Temple and Schur bounds for Mn₂Cu₂ as a cubane

Sites 1, 2 are Mn²⁺ (s = 5/2); sites 3, 4 are Cu²⁺ (s = 1/2). H = Σ J Sᵢ·Sⱼ over 6 bonds (model values, cm⁻¹):
J = 20 on 1–3, 1–4, 2–4
J = 16 on 2–3
J = 15 on 3–4
J = 1 on 1–2
Bound E(S), the lowest energy of total spin S, and find the ground state's spin.

Bounds are rounded outwards (lower ones down, upper ones up), and the squared elements w and the terms of Schur's sum are rounded up. Errors and differences come from the printed numbers.

With S(…) summing spins, H is H₀ = S₁·S₂ + 15 S₃·S₄ + 20 S(1,2)·S(3,4) plus V = −4 S₂·S₃. If S(1,2) and S(3,4) have spins a and b, H₀ has Kambe's levels ε = −9.5 a(a+1) − 2.5 b(b+1) + 10 S(S+1) − 20. Also −4 S₂·S₃ ≥ −4×(5/2)×(1/2) = −5.

By Weyl, a sector's nth level is at least its nth ε − 5; ρ is this bound for n = 2. Its first Kambe state has ⟨H⟩ = η ≥ E, where each bond of V adds J × projection factors × the dot product of the groups it joins. V's squared elements w to other states follow from 6j symbols, and only nonzero ones are listed. Temple gives E ≥ η − Σw/(ρ − η) if η < ρ. The Schur complement gives E ≥ L if L < ρ and Σ w/(ε − 5 − L) ≤ η − L.

S = 4, 4 multiplets: (a, b) = (5, 1) at ε = −110, (4, 1) at −15, (4, 0) at −10, (3, 1) at 61.
  η = −110 − 4×(1/2)×(1/2)×(−6) = −104, and ρ = −20.
  To (4, 1) at −15: w = 4²×11/36 < 4.8889
  To (4, 0) at −10: w = 4²×55/144 < 6.1112
  Temple: E ≥ −104 − 11.0001/84 ≥ −104.1310.
  Schur: L = −104.1267 works, as 4.8889/84.1267 + 6.1112/89.1267 ≤ 0.05812 + 0.06857 = 0.12669 ≤ 0.1267.

S = 3, 4 multiplets: (a, b) = (4, 1) at ε = −95, (3, 1) at −19, (3, 0) at −14, (2, 1) at 38.
  η = −95 − 4×(1/2)×(1/2)×(−5) = −90, and ρ = −24.
  To (3, 1) at −19: w = 4²×15/28 < 8.572
  To (3, 0) at −14: w = 4²×5/7 < 11.43
  Temple: E ≥ −90 − 20.002/66 ≥ −90.304.
  Schur: L = −90.29 works, as 8.572/66.29 + 11.43/71.29 ≤ 0.1294 + 0.1604 = 0.2898 ≤ 0.29.

Diagonalization certifies −104.125230 ≤ E(4) ≤ −104.125229. Errors from that upper end, relative to η − E ≈ −104 + 104.125229 = 0.125229, with Schur and Ritz keeping the lowest Kambe states exactly:
  Weyl: ≥ −115 (8684%)
  Temple: ≥ −104.1310 (4.6%)
  1 state: ≥ −104.1267 (1.2%), ≤ −104 (100%)
  2 states: ≥ −104.1293 (3.3%), ≤ −104.054 (57%)
  3 states: ≥ −104.125230 (<0.01%), ≤ −104.125229 (<0.01%)
Schur's bound holds at every size, but need not rise with it.
Second-order perturbation theory, −104 − 4.8889/95 − 6.1112/100 ≈ −104.113, is too high by 9.8% of η − E.

For other spins Weyl gives E(2) ≥ −84 from (3, 1), E(1) ≥ −67 from (2, 1), E(0) ≥ −49 from (1, 1), and no less for the rest. So S = 4 is lowest, by between −90.29 + 104.125229 = 13.835229 and −90 + 104.12523 = 14.12523 cm⁻¹.